Consistent marginals for the spin-(1, ½) XXZ bond-alternating chain with rhombic anisotropy

Each cell n ∈ ℤ has spins aₙ and bₙ of lengths 1 and ½ (ħ = 1), and

H = Σₙ [aˣₙbˣₙ + aʸₙbʸₙ + 1.5 aᶻₙbᶻₙ + 2 (bˣₙaˣₙ₊₁ + bʸₙaʸₙ₊₁) + 3 bᶻₙaᶻₙ₊₁ − 0.1 [(aˣₙ)² − (aʸₙ)²]].

Bound the ground-state energy per cell, e, by requiring a cluster's density matrix to look translation invariant.

Gaps and percentages come from the printed, rounded numbers, unless stated otherwise.

On the consecutive sites a₁, b₁, a₂, sharing each term equally among its copies gives

K = aˣ₁bˣ₁ + aʸ₁bʸ₁ + (3/2) aᶻ₁bᶻ₁ + 2 (bˣ₁aˣ₂ + bʸ₁aʸ₂) + 3 bᶻ₁aᶻ₂ − (1/20) [(aˣ₁)² − (aʸ₁)² + (aˣ₂)² − (aʸ₂)²],

whose translates add up to H. The sectors of K begin at −2.91564 for even parity of the number of steps down from all spins up and −2.91564 for odd. So e ≥ −2.9157 (bounds are verified and rounded outwards). Averaged over translations, the true state has the same reduced density matrix (marginal) on a₁ and a₂, and minimizing ⟨K⟩ under that condition raises the bound to −2.8870. To see what matters, each row below requires one more operator to have the same mean on all its copies in the cluster. Each was picked for its gain and simplicity, from up to 13 tried at that step.

operator | copies' means in the previous optimal density matrix | e ≥ | part of the full gain so far
(aᶻₙ)² | 0.97, 0.87 | −2.8870 | 100%

The multipliers of these conditions add terms that cancel between translates. Rounded, they give the certificate

K′ = aˣ₁bˣ₁ + aʸ₁bʸ₁ + 1.5 aᶻ₁bᶻ₁ + 2 (bˣ₁aˣ₂ + bʸ₁aʸ₂) + 3 bᶻ₁aᶻ₂ − 0.05 [(aˣ₁)² − (aʸ₁)²] − 0.05 [(aˣ₂)² − (aʸ₂)²] + 0.375 (aᶻ₁)² − 0.375 (aᶻ₂)².

The sectors of K′ begin at −2.88695 for even parity and −2.88695 for odd. So e ≥ −2.8870.

On a₁…a₃, equal shares give −2.8800, and equal marginals on a₁b₁a₂ and a₂b₂a₃ give −2.8429.

operator | copies' means in the previous optimal density matrix | e ≥ | part of the full gain so far | lost if only this row is dropped (from unrounded values)
(aᶻₙ)² | 0.97, 0.88, 0.86 | −2.8578 | 60% | 17%
bˣₙaˣₙ₊₁ + bʸₙaʸₙ₊₁ | −0.435, −0.462 | −2.8521 | 75% | 14%
aˣₙbˣₙ | −0.144, −0.110 | −2.8495 | 82% | under 0.1%
(aˣₙ)² − (aʸₙ)² | 0.19, 0.09, 0.12 | −2.8483 | 85% | 5%
(aᶻₙ)²bᶻₙaᶻₙ₊₁ | −0.375, −0.369 | −2.8469 | 89% | 4%
aˣₙbˣₙ + aʸₙbʸₙ | −0.202, −0.194 | −2.8466 | 90% | 1%
aˣₙbˣₙ(aˣₙ₊₁)² | −0.108, −0.099 | −2.8463 | 91% | 1%

Rounded, the multipliers of these conditions give

K″ = 0.4 (aˣ₁bˣ₁ + aʸ₁bʸ₁) + 0.6 (aˣ₂bˣ₂ + aʸ₂bʸ₂) + 0.75 aᶻ₁bᶻ₁ + 0.75 aᶻ₂bᶻ₂ + 1.35 (bˣ₁aˣ₂ + bʸ₁aʸ₂) + 0.65 (bˣ₂aˣ₃ + bʸ₂aʸ₃) + 1.5 bᶻ₁aᶻ₂ + 1.5 bᶻ₂aᶻ₃ − 0.05 [(aˣ₂)² − (aʸ₂)²] − 0.05 [(aˣ₃)² − (aʸ₃)²] − 0.6 (aᶻ₂)² + 0.6 (aᶻ₃)² − 0.5 (aᶻ₁)²bᶻ₁aᶻ₂ + 0.5 (aᶻ₂)²bᶻ₂aᶻ₃ − 0.1 aˣ₁bˣ₁(aˣ₂)² + 0.1 aˣ₂bˣ₂(aˣ₃)².

The multiplier of aˣₙbˣₙ rounds to zero. The sectors of K″ begin at −2.84842 for even parity and −2.842 for odd. So e ≥ −2.8485. The last row's −2.8463 uses the multipliers before rounding, and the full −2.8429 uses all the conditions, in separate certificates.

Matrix-product states of bond dimension χ give e ≤ −2.8310 (χ = 2), −2.8355 (χ = 4) and −2.8356 (χ = 8 to 32). The best product state found has −2.2522, so the correlation energy is about 0.5834. The table's three lower bounds impose no condition, equal means for the terms of H, and equal marginals. The gap from the third to −2.8356 is given relative to the correlation energy.

best cluster tried of each length | states | no condition | terms of H | marginals | gap | time
a₁b₁a₂ | 18 | −2.9157 | −2.914 | −2.8870 | 8.8% | 0.02 s
b₁…a₃ | 36 | −2.967 | −2.884 | −2.883 | 8.1% | 0.02 s
a₁…a₃ | 108 | −2.8800 | −2.853 | −2.8429 | 1.3% | 0.09 s
b₁…a₄ | 216 | −2.899 | −2.8468 | −2.8384 | 0.48% | 0.3 s
b₁…b₄ | 432 | −3.002 | −2.8436 | −2.8367 | 0.19% | 2 s

Hence −2.8367 ≤ e ≤ −2.8356. The lower bound comes from the marginals on b₁…b₄, by a separate certificate that is not printed. On b₁…b₄, operators outside H close 86% of the gap left at −2.8436.

uncertified mean | optimum on 3 spins | on 7 | trial state
aˣₙbˣₙ + aʸₙbʸₙ | −0.242 | −0.180 | −0.178
aᶻₙbᶻₙ | −0.333 | −0.335 | −0.336
bˣₙaˣₙ₊₁ + bʸₙaʸₙ₊₁ | −0.454 | −0.449 | −0.448
bᶻₙaᶻₙ₊₁ | −0.406 | −0.417 | −0.418
(aˣₙ)² − (aʸₙ)² | 0.206 | 0.061 | 0.046
(aᶻₙ)² | 0.869 | 0.872 | 0.873

The optimum has entropy 1.00 bits on a₁b₁a₂ but 1.39 on a₁, a drop that no translation-invariant state can have. On b₁…b₄ the drop is 0.23 bits.

With coefficient g on O = (aˣₙ)² − (aʸₙ)², equal marginals within b₁…a₄ and freshly optimized trial states with χ ≤ 16 give:

g | e ≥ | e ≤ | product state | gap | ⟨O⟩ at the optimum | in the trial state
−0.05 | −2.8364 | −2.8339 | −2.2506 | 0.43% | 0.027 | 0.023
−0.1 | −2.8384 | −2.8356 | −2.2522 | 0.48% | 0.054 | 0.046
−0.15 | −2.8417 | −2.8384 | −2.2550 | 0.57% | 0.083 | 0.068
−0.2 | −2.8469 | −2.8424 | −2.2589 | 0.77% | 0.122 | 0.091
−0.3 | −2.8620 | −2.8537 | −2.2699 | 1.4% | 0.177 | 0.135